Exactly solvable pieces for the spin-1/2 Heisenberg model on the pendant-spin fluorite net, J = (1, 1, 1)

Spins 1/2 sit on the infinite fluorite net with one extra site hanging from every site. Its 3D cell has six sites (A, B1, B2, C, D1, D2), and B1(−1,0,0) is B1 shifted by (−1,0,0) cells. Each cell's eleven bonds form three symmetry classes:
class 1, J₁ = 1: A–B1, A–B1(−1,0,0), A–B1(0,−1,0), A–B1(0,0,1), A–B2, A–B2(1,0,0), A–B2(0,1,0), A–B2(0,0,−1) (making a connected net)
class 2, J₂ = 1: A–C (to the pendant sites, making dimers)
class 3, J₃ = 1: B1–D2, B2–D1 (to the pendant sites, making dimers)
H = Σ J Sᵢ·Sⱼ counts each bond once, with ħ = 1. Bound the ground-state energy per site, e.

Decimal bounds are rounded outwards (lower ones down, upper ones up). Gaps and percentages come from the printed numbers.

Let cₖ be the mean of ⟨S·S⟩ over class k. The classes have 4/3, 1/6 and 1/3 bonds per site, so e = (4/3)c₁ + (1/6)c₂ + (1/3)c₃. An operator inequality on a small piece, averaged over its symmetry copies, constrains c₁, c₂ and c₃ in any state. Minimizing e under such constraints gives a lower bound. A piece's sites are numbered as listed, and a sum of spins shares its letter with its quantum number.

Single bonds allow −3/4 ≤ c₁, c₂, c₃ ≤ 1/4, so e ≥ −11/8, with the optimum c = (−3/4, −3/4, −3/4).

Stars.
(a) On the three-arm star {B1, A, D2, A(1,0,0)}, K = S₂+S₃+S₄ and T = S₁+K give S₁·K = (1/2)T(T+1) − (1/2)K(K+1) − 3/8, with minimum −5/4 at (K, T) = (3/2, 1) (next −3/4 at (1/2, 0), then 1/4 at (1/2, 1)). Its bonds 1–2, 1–4 (class 1) and 1–3 (class 3) give 2c₁ + c₃ ≥ −5/4, which the last optimum's −9/4 violates.
(b) On the four-arm star {A, B1, B2, C, B1(−1,0,0)}, K = S₂+S₃+S₄+S₅ and T = S₁+K give S₁·K = (1/2)T(T+1) − (1/2)K(K+1) − 3/8, with minimum −3/2 at (K, T) = (2, 3/2) (next −1 at (1, 1/2), then 0 at (0, 1/2)). Its bonds 1–2, 1–3, 1–5 (class 1) and 1–4 (class 2) give 3c₁ + c₂ ≥ −3/2, which the last optimum's −3 violates.
(c) The four-arm star {B1, A, D2, A(1,0,0), A(0,1,0)} has the levels of (b). Its bonds 1–2, 1–4, 1–5 (class 1) and 1–3 (class 3) give 3c₁ + c₃ ≥ −3/2, which the last optimum's −3 violates.
By (a), (b) and (c), e = (1/6)(2c₁ + c₃) + (1/6)(3c₁ + c₂) + (1/6)(3c₁ + c₃) ≥ −5/24 − 1/4 − 1/4 = −17/24, now at c = (−1/4, −3/4, −3/4).

Complete multipartite pieces.
(d) On the square {A, A(1,0,0), B1, B2(1,0,0)} (opposite corners first), K = S₁+S₂, L = S₃+S₄ and T = K+L give K·L = (1/2)T(T+1) − (1/2)L(L+1) − (1/2)K(K+1), with minimum −2 at (K, L, T) = (1, 1, 0) (next −1 at (1, 1, 1)). Its four bonds of class 1 give 4c₁ ≥ −2, which the last optimum's −1 satisfies.
They gain nothing, as c = (−1/4, −3/4, −3/4) still satisfies the one inequality kept for these pieces.

Trial states give upper bounds.
Put B1, B2 and C down and A, D1 and D2 up in every cell. Then 8 of 8, 1 of 1 and 2 of 2 bonds are antiparallel, so c = (−1/4, −1/4, −1/4) and e ≤ −11/24 < −0.4583.
On each antiparallel bond, with i up and j down, now apply exp(−2iθ SˣᵢSʸⱼ), and write s = sin θ, u = cos θ. These gates commute, and a partner of spin S shortens a site's mean spin by u^(2S). Summing 2S over a site's partners gives m = 9 (A), 5 (B1, B2) and 1 (C, D1, D2). With g = uᵐ⁻¹, a gated bond's ⟨S·S⟩ is multiplied by gᵢgⱼ + s(gᵢ + gⱼ):
  c₁ = −(1/4)u¹² − (1/4)su⁴ − (1/4)su⁸
  c₂ = −(1/4)u⁸ − (1/4)s − (1/4)su⁸
  c₃ = −(1/4)u⁴ − (1/4)s − (1/4)su⁴
At s = 0.18, c ≈ (−0.2867, −0.3036, −0.3212) and e ≤ −0.5399.

Each row keeps the pieces above it, except in the last column. Gaps run from the exact fractions above to the −0.5399 of the gated state, relative to its magnitude.
pieces added | inequalities kept for these pieces (the strongest for each left side) | e ≥ | gap | e ≥ from these and single bonds
single bonds | 6 | −1.3750 | 155% | −1.3750
stars | 9 | −0.7084 | 31% | −0.7084
complete multipartite pieces | 1 | −0.7084 | 31% | −1.0417
The last column also rests on:
  for complete multipartite pieces, e = (1/6)c₂ + (1/3)c₃ + (1/3)(4c₁) ≥ −1/8 − 1/4 − 2/3 = −25/24
Of the inequalities kept in all rows together, six aren't printed above, as no bound in the table needs them.

So −0.7084 ≤ e ≤ −0.5399. The gated state leaves slack 0.3554 in (a), 0.3363 in (b) and 0.3187 in (c). Multiplied by 1/6, 1/6 and 1/6, that is 35%, 33% and 32% of the gap of 0.1685. With e ≤ −0.5399, the inequalities above force −0.500 ≤ c₁ ≤ −0.123.